A nuclear rotor with two frozen quasiparticles at spin 31: bounds from sums of squares

A rigid core with rotational constants a_k = 2, 5, 3 carries a fixed angular momentum j = (11/2, 0, 11/2). Its energy is Σ a_k (S_k − j_k)², less the constant 151.25. On the 63 states of S = 31, with [S_x, S_y] = iS_z,
H = 2 S_x² + 5 S_y² + 3 S_z² − 22 S_x − 33 S_z.
Bound the lowest eigenvalue E.

Bounds are rounded outwards (lower ones down, upper ones up). Gaps and percentages come from the printed numbers, unless stated otherwise.

A coherent state along the unit vector n has ⟨S_x²⟩ = 945.5 n_x² + 15.5, so ⟨H⟩ = 1891 n_x² + 4727.5 n_y² + 2836.5 n_z² − 682 n_x − 1023 n_z + 155. At n = (√0.8479, 0, 0.39), E ≤ 1162.85. At the unrounded minimum the curvatures of ⟨H⟩/S are 75.658 and 206.88, so harmonic fluctuations would lower its 1162.843 by (√206.88 − √75.658)²/4, to 1154.763 (uncertified). With m the projection on the unrounded best n, the states m = 30 and 29 lie 141 and 279 above m = 31, and |⟨31|H|29⟩| ≈ 46.8. Mixing m ≥ 29 gives E ≤ 1155.208, m ≥ 27 gives E ≤ 1154.567 and m ≥ 23 gives E ≤ 1154.506.

Berezin–Lieb. H is an integral over coherent-state projectors, which resolve the identity, of a function found by S_x → 32 n_x and S_x² → 32·32.5 n_x² − 16. So E is at least that function's minimum on the sphere. The function is 2080 n_x² + 5200 n_y² + 3120 n_z² − 704 n_x − 1056 n_z − 160. Adding −1705.6 (n² − 1) and completing squares, E ≥ −160 + 1705.6 − 352²/374.4 − 528²/1414.4 ≥ 1017.55.

Real squares. Adding −1.62 times the Casimir S_x² + S_y² + S_z² = 992 gives H − 1607.04 = 0.38 S_x² + 3.38 S_y² + 1.38 S_z² − 22 S_x − 33 S_z. Completing each square, E ≥ 1607.04 − 11²/0.38 − 16.5²/1.38 ≥ 1091.33. Equality would need the sharp values S_x ≈ 28.9, S_y = 0 and S_z ≈ 12.0, against ΔS_y ΔS_z ≥ |⟨S_x⟩|/2 ≈ 14.45.

Complex squares are positive too, and bring in the commutators:
A = 0.35 S_x + 0.23 iS_y − 9.961, A†A = 0.1225 S_x² + 0.0529 S_y² − 6.9727 S_x − 0.0805 S_z + 99.221521,
B = 1.35 S_z − 2.078 iS_y − 16.385, B†B = 4.318084 S_y² + 1.8225 S_z² − 2.8053 S_x − 44.2395 S_z + 268.468225.
With −1.65 times the Casimir,
H − 1636.8 = 0.35 S_x² + 3.35 S_y² + 1.35 S_z² − 22 S_x − 33 S_z = A†A/0.35 + B†B/1.35 + r S_y² − 9.961²/0.35 − 16.385²/1.35,
where r = 3.35 − 0.23²/0.35 − 2.078²/1.35 ≈ 0.00028 > 0. So E ≥ 1636.8 − 9.961²/0.35 − 16.385²/1.35 ≥ 1154.444.

Diagonalization gives E ≤ 1154.50529, which is about 8.34 below the best coherent state's 1162.843. Gaps are shares of that 8.34. The ground state's unrounded moments give ⟨A†A/0.35⟩ ≈ 0.055, ⟨B†B/1.35⟩ ≈ 0.0034 and ⟨r S_y²⟩ ≈ 0.0026. The harmonic estimate is too high by 3.1%. The best sums of squares of polynomials of degree d in the spin give these bounds, beside the (uncertified) moments of their dual solutions. Each row has its own certificate, which isn't printed, so d = 1 can beat the rounded squares above.
d | operators | E ≥ | gap | ⟨S_x²⟩ | ⟨S_y²⟩ | ⟨S_z²⟩ | ⟨S_x⟩ | ⟨S_z⟩ | time
1 | 4 | 1154.44716 | 0.70% | 813.57 | 9.24 | 169.19 | 28.45 | 12.14 | 20 ms
2 | 9 | 1154.50527 | 0.00024% | 813.65 | 9.28 | 169.07 | 28.45 | 12.13 | 70 ms
exact | – | 1154.50528 | – | 813.65 | 9.28 | 169.07 | 28.45 | 12.13 | –

For other spins, with the linear terms multiplied by S/31, the energy, that scale and each method's gap are below. The row S = 31 uses the figures above, and the others unrounded ones.
S | E ≤ | scale | Berezin–Lieb | real squares | d = 1 | d = 2
15/2 | 88.24 | 2.13 | 1620% | 707% | 2.5% | ≤0.01%
31/2 | 316.89 | 4.24 | 1637% | 742% | 1.3% | ≤0.01%
31 | 1154.51 | 8.34 | 1642% | 757% | 0.70% | 0.00024%
62 | 4391.49 | 16.5 | 1644% | 765% | 0.35% | ≤0.01%